A sum of squares for eight Majorana fermions with six couplings

The γᵢ are Hermitian, with γᵢγⱼ + γⱼγᵢ = 2δᵢⱼ, and act on 16 states, of both fermion parities. A string is a Hermitian product such as iγ₁γ₂, and squares to 1. Enclose the lowest eigenvalue E₀ of
  (a) H = γ₁γ₂γ₃γ₅ + γ₁γ₂γ₃γ₆ − γ₁γ₅γ₆γ₈ + γ₂γ₃γ₄γ₅ − γ₂γ₃γ₅γ₈ + γ₂γ₃γ₇γ₈
  (b) H = −2γ₁γ₂γ₃γ₅ − γ₁γ₂γ₃γ₆ + γ₁γ₅γ₆γ₈ − 2γ₂γ₃γ₄γ₅ − γ₂γ₃γ₅γ₈ − 2γ₂γ₃γ₇γ₈
  (c) H = 2γ₁γ₂γ₃γ₅ − γ₁γ₂γ₃γ₆ − 2γ₁γ₅γ₆γ₈ + 2γ₂γ₃γ₄γ₅ − γ₂γ₃γ₅γ₈ − γ₂γ₃γ₇γ₈

Bounds are rounded outwards (lower ones down, upper ones up). Unless stated otherwise, percentages come from the rounded numbers as printed.

(a) Giving each term its own lowest eigenvalue, E₀ ≥ −6. The aim is to write the energy as a constant plus squares A†A, whose means cannot be negative. Take
  A₁ = 2 + 4γ₁γ₂γ₃γ₅ + 3γ₁γ₄
    A₁†A₁ = 29 + 16γ₁γ₂γ₃γ₅ + 24γ₂γ₃γ₄γ₅
  A₂ = 3γ₂γ₃γ₅γ₈ + 3γ₂γ₃γ₇γ₈ + 3γ₅γ₇ − γ₂γ₃γ₆γ₈ − γ₁γ₅γ₇γ₈ − 3γ₁γ₆γ₇γ₈
    A₂†A₂ = 38 + 18γ₂γ₃γ₇γ₈ − 18γ₂γ₃γ₅γ₈ + 6γ₁γ₂γ₃γ₅ + 18γ₁γ₂γ₃γ₆ − 18γ₁γ₅γ₆γ₈
Let W = 3A₁†A₁ + 4A₂†A₂, and compare it with the energy term by term:
operator | coefficient in W | in 72H
γ₁γ₂γ₃γ₅ | 3·16 + 4·6 = 72 | 72
γ₁γ₂γ₃γ₆ | 4·18 = 72 | 72
γ₁γ₅γ₆γ₈ | 4·(−18) = −72 | −72
γ₂γ₃γ₄γ₅ | 3·24 = 72 | 72
γ₂γ₃γ₅γ₈ | 4·(−18) = −72 | −72
γ₂γ₃γ₇γ₈ | 4·18 = 72 | 72
1 | 3·29 + 4·38 = 239 | 0
So 72H = W − 239. As ⟨W⟩ ≥ 0, E₀ ≥ −239/72 ≥ −3.3195.

For an upper bound, start from the uniform mixture with γ₂γ₃γ₄γ₅ = γ₁γ₂γ₃γ₆ = γ₂γ₃γ₇γ₈ = −1. With c = cos θ and s = sin θ, U = exp(iθG/2) has U†PU = cP + i·sPG if P anticommutes with G. Apply U for
  G = iγ₅γ₆, c₁ = 15/17, s₁ = −8/17
Only products of the fixed strings have nonzero means in the starting state, so ⟨γ₁γ₂γ₃γ₅⟩ = s₁ = −8/17, ⟨γ₁γ₂γ₃γ₆⟩ = ⟨γ₂γ₃γ₄γ₅⟩ = −c₁ = −15/17, ⟨γ₁γ₅γ₆γ₈⟩ = ⟨γ₂γ₃γ₅γ₈⟩ = 0, ⟨γ₂γ₃γ₇γ₈⟩ = −1. This gives ⟨H⟩ = −8/17 − 15/17 − 15/17 − 1 = −55/17 ≤ −3.2352.

Hence −3.3195 ≤ E₀ ≤ −3.2352, a gap of 2.6% of the trial energy's depth below the spectrum's mean (at 0). Numerically (uncertified) E₀ ≈ −3.3014, so the upper bound has 79% of the slack. Of the unrounded lower bound's slack in the ground state, in shares rounded to add up, the squares in turn hold 37%, 63%.

(b) Term by term, E₀ ≥ −9. Take
  A₁ = 1 − 3γ₁γ₂γ₃γ₆ + γ₁γ₅γ₆γ₈ − γ₂γ₃γ₅γ₈ − 2γ₁γ₆γ₇γ₈
    A₁² = 16 − 8γ₁γ₂γ₃γ₆ + 8γ₁γ₅γ₆γ₈ − 8γ₂γ₃γ₅γ₈ − 4γ₁γ₆γ₇γ₈ − 12γ₂γ₃γ₇γ₈
  A₂ = 8γ₂γ₃γ₇γ₈ + γ₅γ₆ − γ₁γ₄γ₅γ₆ + 6γ₁γ₅γ₇γ₈ + 6γ₄γ₅γ₇γ₈
    A₂†A₂ = 138 − 16γ₁γ₂γ₃γ₄γ₅γ₆γ₇γ₈ − 96γ₁γ₂γ₃γ₅ − 96γ₂γ₃γ₄γ₅ + 24γ₁γ₆γ₇γ₈
Let W = 6A₁² + A₂†A₂:
operator | in W | in 48H
γ₁γ₂γ₃γ₅ | −96 | −96
γ₁γ₂γ₃γ₆ | 6·(−8) = −48 | −48
γ₁γ₅γ₆γ₈ | 6·8 = 48 | 48
γ₂γ₃γ₄γ₅ | −96 | −96
γ₂γ₃γ₅γ₈ | 6·(−8) = −48 | −48
γ₂γ₃γ₇γ₈ | 6·(−12) = −72 | −96
γ₁γ₆γ₇γ₈ | 6·(−4) + 24 = 0 | 0
γ₁γ₂γ₃γ₄γ₅γ₆γ₇γ₈ | −16 | 0
1 | 6·16 + 138 = 234 | 0
So 48H = W − 234 − 24γ₂γ₃γ₇γ₈ + 16γ₁γ₂γ₃γ₄γ₅γ₆γ₇γ₈. As ⟨W⟩ ≥ 0 and no string's mean exceeds 1 in size, E₀ ≥ (−234 − 24 − 16)/48 = −137/24 ≥ −5.7084.

For an upper bound, start from the uniform mixture with γ₂γ₃γ₄γ₅ = γ₁γ₂γ₃γ₆ = γ₂γ₃γ₇γ₈ = 1. Apply U for
  G = iγ₅γ₆, c₁ = 4/5, s₁ = −3/5
Then ⟨γ₁γ₂γ₃γ₅⟩ = −s₁ = 3/5, ⟨γ₁γ₂γ₃γ₆⟩ = ⟨γ₂γ₃γ₄γ₅⟩ = c₁ = 4/5, ⟨γ₁γ₅γ₆γ₈⟩ = ⟨γ₂γ₃γ₅γ₈⟩ = 0, ⟨γ₂γ₃γ₇γ₈⟩ = 1. This gives ⟨H⟩ = −2·(3/5) − 4/5 − 2·(4/5) − 2 = −28/5 = −5.6.

Hence −5.7084 ≤ E₀ ≤ −5.6, a gap of 1.9% of the trial energy's depth below the spectrum's mean (at 0). Numerically E₀ ≈ −5.6645, so the upper bound has 60% of the slack. The squares hold 54%, 21%, and the leftover terms 25%.

(c) Term by term, E₀ ≥ −9. Take
  A₁ = 2 − 8γ₁γ₂γ₃γ₆ − 2γ₁γ₅γ₆γ₈ + 7γ₂γ₃γ₅γ₈ + γ₂γ₃γ₇γ₈ − 4γ₁γ₆γ₇γ₈
    A₁² = 138 − 52γ₁γ₂γ₃γ₆ − 120γ₁γ₅γ₆γ₈ + 60γ₂γ₃γ₅γ₈ − 60γ₂γ₃γ₇γ₈
  A₂ = 5γ₅ − 3γ₁γ₂γ₃ − 3γ₂γ₃γ₄ − 3γ₂γ₃γ₈
    A₂†A₂ = 52 + 30γ₁γ₂γ₃γ₅ + 30γ₂γ₃γ₄γ₅ − 30γ₂γ₃γ₅γ₈
Let W = A₁² + 4A₂†A₂:
operator | in W | in 60H
γ₁γ₂γ₃γ₅ | 4·30 = 120 | 120
γ₁γ₂γ₃γ₆ | −52 | −60
γ₁γ₅γ₆γ₈ | −120 | −120
γ₂γ₃γ₄γ₅ | 4·30 = 120 | 120
γ₂γ₃γ₅γ₈ | 60 + 4·(−30) = −60 | −60
γ₂γ₃γ₇γ₈ | −60 | −60
1 | 138 + 4·52 = 346 | 0
So 60H = W − 346 − 8γ₁γ₂γ₃γ₆. Thus E₀ ≥ (−346 − 8)/60 = −59/10 = −5.9.

For an upper bound, start from the uniform mixture with γ₂γ₃γ₄γ₅ = −1, γ₁γ₂γ₃γ₆ = γ₂γ₃γ₇γ₈ = 1. Apply U in turn for
  G = iγ₄γ₈, c₁ = 21/29, s₁ = 20/29
  G = iγ₅γ₆, c₂ = 4/5, s₂ = 3/5
Then ⟨γ₁γ₂γ₃γ₅⟩ = −s₂ = −3/5, ⟨γ₁γ₂γ₃γ₆⟩ = c₂ = 4/5, ⟨γ₁γ₅γ₆γ₈⟩ = s₁ = 20/29, ⟨γ₂γ₃γ₄γ₅⟩ = −c₁c₂ = −84/145, ⟨γ₂γ₃γ₅γ₈⟩ = s₁c₂ = 16/29, ⟨γ₂γ₃γ₇γ₈⟩ = c₁ = 21/29. This gives ⟨H⟩ = 2·(−3/5) − 4/5 − 2·(20/29) + 2·(−84/145) − 16/29 − 21/29 = −843/145 ≤ −5.8137.

Hence −5.9 ≤ E₀ ≤ −5.8137, a gap of 1.5% of the trial energy's depth below the spectrum's mean (at 0). Numerically E₀ ≈ −5.8541, so the lower bound has 53% of the slack. The squares hold 40%, 8%, and the leftover terms 52%.